Ground-state bootstrap of a pair of double wells

On the whole of ℝ², with ħ = 1, H = 0.5p_x² + 0.125p_y² + V and
  V = −2(x² + y²) + (x⁴ + y⁴) + 2(x − y)².
Bound the ground energy E₀ on both sides.

Bounds, including derived ones, are rounded outwards (lower ones down, upper ones up). Widths and growth factors come from the printed numbers, and keep two significant digits.

Expanded, V = x⁴ + y⁴ − 4xy. The ground state is invariant under (x, y) → (−x, −y). The partial derivatives of V are
  V_x = 4x³ − 4y
  V_y = 4y³ − 4x
Stationarity, ⟨[H, O]⟩ = 0, gives
  O = xp_x: ⟨p_x²⟩ = 4⟨x⁴⟩ − 4⟨xy⟩
  O = yp_y: ⟨p_y²⟩ = 16⟨y⁴⟩ − 16⟨xy⟩
  O = 0.25xp_y − yp_x: −4⟨x³y⟩ + ⟨xy³⟩ − ⟨x²⟩ + 4⟨y²⟩ = 0
So E₀ = ⟨ε⟩, with ε = 3x⁴ + 3y⁴ − 8xy.

Every state has ⟨O†O⟩ ≥ 0, and the ground state also has ⟨O†[H, O]⟩ ≥ 0, as O cannot lower its energy. For O = ∂_x + W, with a polynomial W, these are ⟨P⟩ ≥ 0 and ⟨N⟩ ≥ 0, where
  P = xV_x + W² − W_x, N = ½V_xx − 2WV_x + 0.5W_x² + 0.125W_y², and likewise in the other variables, with their own ⟨p²⟩ from above as the first term of P.

From below:
  O = ∂_x + 1.9x − 1.7y: P₁ = 4x⁴ + 3.61x² − 10.46xy + 2.89y² − 1.9
  O = ∂_y − 1.7x + 2y: P₂ = 16y⁴ + 2.89x² − 22.8xy + 4y² − 2
  ε − 0.5P₁ − 0.125P₂ = x⁴ + y⁴ − 2.16625x² + 0.08xy − 1.945y² + 1.2
This equals −1.05 + Σ vᵀGv, where the positive pivots of G's Gaussian elimination show that it is a sum of squares:
  v = (y², x², 1), G = [1, 0, −0.995; 0, 1, −1.103625; −0.995, −1.103625, 2.25], pivots ≈ 1.0, 1.0, 0.042
  v = (y, x), G = [0.045, 0.04; 0.04, 0.041], pivots ≈ 0.045, 0.0054
Hence E₀ ≥ −1.05.

Give weight 1 to x and y and weight 2 to each momentum. Both conditions, for all O up to a total weight, and stationarity, for products of two such O, form a semidefinite program in the moments. Its least and greatest ⟨H⟩ bound E₀, and its duals are checked exactly. The width between the bounds is relative to the zero-point energy, E₀ − min V ≈ 2.28.

constraints | free moments | lower | upper | width | seconds
⟨V⟩ with position moments only | 8 | −2.0001 | none | — | 0.01
weight 2, without ⟨O†[H, O]⟩ ≥ 0 | 7 | −0.85 | none | — | 0.02
weight 2 (8 operators) | 7 | −0.85 | 0.81 | 0.73 | 0.03
weight 3 (16 operators) | 15 | 0.206 | 0.60 | 0.17 | 0.05
weight 4 (30 operators) | 24 | 0.2784 | 0.338 | 0.026 | 0.1
weight 5 (50 operators) | 39 | 0.28099 | 0.296 | 0.0066 | 0.4
weight 6 (80 operators) | 55 | 0.2810899 | 0.281156 | 2.9×10⁻⁵ | 2
weight 7 (120 operators) | 79 | 0.28109127 | 0.28109133 | 2.6×10⁻⁸ | 9

Trial states give E₀ ≤ 0.40 (Hartree product) and E₀ ≤ 0.28109128 (44 oscillator states a variable). The bootstrap's upper bound passes the first at weight 4.

With constraints left out at weight 6, each bound's distance from the opposite end of the best interval, [0.28109127, 0.28109128], grows by the factor in brackets:

restriction | lower | upper
no product of two momenta | 0.28097 (×88) | 0.322 (×630)
no O above weight 2 mixes variables | 0.2773 (×2700) | 0.330 (×760)
⟨O†O⟩ only without momenta | 0.2810873 (×2.9) | 0.2826 (×23)
no O of weight 6 acts on x | 0.281070 (×15) | 0.2847 (×56)
no O of weight 6 acts on y | 0.281008 (×60) | 0.2910 (×150)

The same constraints bound other means. The further columns are uncertified.

mean of | certified at weight 6 | a loose optimum at weight 2, without ⟨O†[H, O]⟩ ≥ 0 | Hartree product state
x² | [0.67774, 0.67781] | 1.05 | 0.75
y² | [0.64987, 0.64998] | 0.97 | 0.76
xy | [0.54375, 0.54385] | 0.87 | 0.62
x⁴ | [0.86906, 0.86919] | 1.10 | 0.98
p_x² | [1.30124, 1.30137] | 0.93 | 1.44

The covariance of x and y is in [0.54375, 0.54385], so they are correlated. O = 0.39x + y − 0.05x³ + 0.11x²y − 0.38xy² has zero mean, ⟨O[H, O]⟩ ≤ 0.0912 and ⟨O²⟩ ≥ 0.7629, so E₁ − E₀ ≤ 0.120 (diagonalization gives 0.089). The variance of y is at least 0.649, so the dipole sum rule makes its polarizability at least 16 × 0.649² ≥ 6.739.